Ising model on the rhombohedral lattice of chains, with J₁, J₂, J₃, J₄ and J₆

The infinite rhombohedral lattice of chains consists of the integer points (x, y, z) with x − y ≡ z mod 3, with metric R² = 10x² + 10xy + 10y² + z². Each site has a spin σ = ±1, and H = Σ J σᵢσⱼ, counting each pair once, with couplings labelled by symmetry class.

class | R² | example | pairs per site
1 | 9 | (0,0,0) to (0,0,3) | 1
2 | 11 | (0,0,0) to (1,0,1) | 3
3 | 14 | (0,0,0) to (0,1,2) | 3
4 | 26 | (0,0,0) to (1,0,4) | 3
6 | 35 | (0,0,0) to (0,1,5) | 3

Bound the ground-state energy per site, E₀, for (J₁, J₂, J₃, J₄, J₆) = (−3, −1, −2, 1, 1), (−8, 4, 1, 3, 1), (3, 1, −1, 1, −1) and (2, 1, 2, 1, 1).

With spatial averages C = ⟨σᵢσⱼ⟩, the energy per site is E = J₁C₁ + 3J₂C₂ + 3J₃C₃ + 3J₄C₄ + 3J₆C₆. An inequality that holds in every state of a small cluster can be averaged over all the cluster's symmetry images. That makes it a linear constraint on these moments in any configuration, periodic or not. Below, a, b, c, … are the values on a cluster's sites, in order, and brackets give the classes of their pairs. Each step adds a constraint that the last optimum violates, and minimizes E again. The steps were picked from a wider search, with the final certificate known.

For (−3, −1, −2, 1, 1), E = −3C₁ − 3C₂ − 6C₃ + 3C₄ + 3C₆. Term by term, E ≥ −18 at the moments (C₁, C₂, C₃, C₄, C₆) = (1, 1, 1, −1, −1).
On the triangle a (0,0,−3), b (0,0,0), c (1,0,1) [ab in class 1; bc in 2; ac in 4], ⟨(a−b+c)²⟩ = 3 − 2C₁ − 2C₂ + 2C₄ ≥ 1, as the sum is odd, so L₁ = 1 − C₁ − C₂ + C₄ ≥ 0. It was −2 at the last optimum; now linear programming gives E ≥ −12 at (1, 1, 1, 1, −1).
On the triangle a (1,0,−2), b (0,0,0), c (0,0,3) [bc in 1; ab in 3; ac in 6], (a−b+c)² ≥ 1 gives L₂ = 1 − C₁ − C₃ + C₆ ≥ 0. It was −2, but (−1, 1, 1, −1, −1) still reaches −12.
On (1,0,−2), (0,0,0), (0,1,2) [ab, bc in 3; ac in 4], (a−b+c)² ≥ 1 gives L₃ = 1 − 2C₃ + C₄ ≥ 0. It was −2; now E ≥ −8 at (−1/3, 1, 1/3, −1/3, −1).
On (0,0,0), (1,0,1), (0,1,2) [ab, bc in 2; ac in 3], (a−b+c)² ≥ 1 gives L₄ = 1 − 2C₂ + C₃ ≥ 0. It was −2/3; now E ≥ −36/5 at (−1/5, 3/5, 1/5, −3/5, −1).
The certificate is E + 36/5 = (3/5)L₁ + (12/5)L₂ + (12/5)L₃ + (6/5)L₄ + (3/5)(1 + C₆), in which no term is negative. From above, a search of periodic cells suggests σ = −1 only where z ≡ 0, 1, 2, 3, 4 mod 10 (10-site cell). Per cell 6 of 10, 6 of 30, 12 of 30, 24 of 30 and 30 of 30 pairs are antiparallel, which matches the optimum, so E₀ = −36/5.
Relative to the ordering energy (a uniformly random configuration’s energy minus this one’s), 36/5, the gap went 150%, 67%, 67%, 11%, 0, and dropping one constraint reopens it to 4.2% (L₁), 67% (L₂), 67% (L₃) or 11% (L₄). The simpler choice of σ = −1 only where x + 2y − z ≡ 0, 1 mod 4 (4-site cell) has moments (0, 2/3, 1/3, −1/3, −2/3), so the certificate's nonzero term is 1 + C₆ = 1/3, and it lies (3/5)·(1/3) = 1/5 above the lower bound.

For (−8, 4, 1, 3, 1), E = −8C₁ + 12C₂ + 3C₃ + 9C₄ + 3C₆. With L₁ to L₄, E ≥ −35 at (1, −1, −1, −1, −1).
On (0,0,0), (1,0,1), (0,1,5) [ab in 2; bc in 4; ac in 6], (a+b+c)² ≥ 1 gives L₅ = 1 + C₂ + C₄ + C₆ ≥ 0. It was −2; now E ≥ −29 at (1, −1, −1, −1, 1).
On the sites of L₄, (a+b+c)² ≥ 1 gives L₆ = 1 + 2C₂ + C₃ ≥ 0. It was −2; now E ≥ −97/5 at (1, −3/5, 1/5, −3/5, 1/5).
On (0,0,0), (1,0,1), (0,0,3) [ac in 1; ab in 2; bc in 3], (a+b−c)² ≥ 1 gives L₇ = 1 − C₁ + C₂ − C₃ ≥ 0. It was −4/5; now E ≥ −35/2 at (1/2, −1/2, 0, −1, 1/2).
The certificate is E + 35/2 = (45/8)L₁ + (3/8)L₃ + 3L₅ + (49/8)L₆ + (19/8)L₇. Take σ = −1 only where z ≡ 0, 1, 3, 6 mod 8 (8-site cell). Per cell 2 of 8, 18 of 24, 12 of 24, 24 of 24 and 6 of 24 pairs are antiparallel, which matches the optimum, so E₀ = −35/2.
Relative to the ordering energy, 35/2, the gap went 100%, 66%, 11%, 0, and dropping one constraint reopens it to 20% (L₁), 17% (L₅), 66% (L₆) or 11% (L₇). Dropping just L₃ costs nothing. For general couplings the multipliers are (6J₃ + 12J₄ − 3J₁ − 3J₂ − 9J₆)/8 on L₁, (3J₁ + 3J₂ − 6J₃ + 12J₄ − 15J₆)/8 on L₃, 3J₆ on L₅, (J₁ + 9J₂ + 6J₃ + 12J₄ − 21J₆)/8 on L₆ and (3J₂ + 9J₆ − 5J₁ − 6J₃ − 12J₄)/8 on L₇. Varying J₆ alone, the proof holds for 0 ≤ J₆ ≤ 6/5. Above 6/5 the structure is beaten by σ = −1 only where y ≡ 0 mod 2 (2-site cell), with moments (1, −1/3, −1/3, −1/3, −1/3).

For (3, 1, −1, 1, −1), E = 3C₁ + 3C₂ − 3C₃ + 3C₄ − 3C₆. With L₁ to L₇, E ≥ −21/2 at (−1, −1/2, 0, −1, 1).
On the sites of L₂, (b+c−a)² ≥ 1 gives L₈ = 1 + C₁ − C₃ − C₆ ≥ 0. It was −1; now E ≥ −15/2 at (−1/2, −1/2, 0, −1, 1/2).
On the sites of L₁, (a+b+c)² ≥ 1 gives L₉ = 1 + C₁ + C₂ + C₄ ≥ 0. It was −1; now E ≥ −33/5 at (1/5, −3/5, 1/5, −3/5, 1).
The certificate is E + 33/5 = (6/5)L₃ + (3/5)L₆ + (6/5)L₈ + (9/5)L₉ + (9/5)(1 − C₆). Take σ = +1 only where z ≡ 0, 2 mod 5 (5-site cell). Per cell 2 of 5, 12 of 15, 6 of 15, 12 of 15 and 0 of 15 pairs are antiparallel, which matches the optimum, so E₀ = −33/5.
Relative to the ordering energy, 33/5, the gap went 59%, 14%, 0, and dropping one constraint reopens it to 6.1% (L₃), 36% (L₈) or 14% (L₉). Dropping just L₆ costs nothing. As C₄ = −3/5 + (1/5)L₃ − (2/5)L₆ − (4/5)L₈ + (4/5)L₉ + (4/5)(1 − C₆), any configuration within ε of E₀ has −3/5 − (2/3)ε ≤ C₄ ≤ −3/5 + (4/9)ε.

For (2, 1, 2, 1, 1), E = 2C₁ + 3C₂ + 6C₃ + 3C₄ + 3C₆. With L₁ to L₉, E ≥ −11 at (−1, 0, −1, 0, −1).
On the sites of L₃, (a+b+c)² ≥ 1 gives L₁₀ = 1 + 2C₃ + C₄ ≥ 0. It was −1; now E ≥ −43/5 at (−1, −1/5, −3/5, 1/5, −1).
On the sites of L₂, (a+b+c)² ≥ 1 gives L₁₁ = 1 + C₁ + C₃ + C₆ ≥ 0. It was −8/5; now E ≥ −17/3 at (−1/3, −1/3, −1/3, −1/3, −1/3).
On a (1,0,−2), b (0,0,0), c (1,0,1), d (0,1,2), e (0,0,3) [ac, be in 1; bc, cd, de in 2; ab, bd, ce in 3; ad in 4; ae in 6], ⟨(a+b+c+d+e)²⟩ = 5 + 4C₁ + 6C₂ + 6C₃ + 2C₄ + 2C₆ ≥ 1, so L₁₂ = 2 + 2C₁ + 3C₂ + 3C₃ + C₄ + C₆ ≥ 0. It was −4/3; now E ≥ −27/5 at (3/5, −1/5, −3/5, 1/5, −1).
The certificate is E + 27/5 = (3/5)L₅ + (8/5)L₁₀ + (2/5)L₁₁ + (4/5)L₁₂ + (6/5)(1 + C₆). Take σ = −1 only where z ≡ 0, 1, 3, 4, 7 mod 10 (10-site cell). Per cell 2 of 10, 18 of 30, 24 of 30, 12 of 30 and 30 of 30 pairs are antiparallel, which matches the optimum, so E₀ = −27/5.
Relative to the ordering energy, 27/5, the gap went 104%, 59%, 4.9%, 0, and dropping one constraint reopens it to 11% (L₅), 30% (L₁₀), 4.9% (L₁₁) or 4.9% (L₁₂). For general couplings the multipliers are (3J₁ − 3J₂ − 9J₃ + 18J₄)/5 on L₅, (6J₃ + 3J₄ − 2J₁ − 3J₂)/5 on L₁₀, (7J₁ − 12J₂ − 6J₃ + 12J₄)/5 on L₁₁, (6J₂ + 3J₃ − J₁ − 6J₄)/5 on L₁₂ and (9J₂ + 12J₃ + 15J₆ − 9J₁ − 24J₄)/5 on (1 + C₆). Varying J₂ alone, the proof holds for 1/3 ≤ J₂ ≤ 7/6. Below 1/3 the structure is beaten by σ = −1 only where z ≡ 0, 1, 2, 3 mod 8 (8-site cell), with moments (−1/2, 1/2, 0, −1, −1/2).

The searches whose results were kept took 0.02 s, with candidate clusters and inequalities already listed.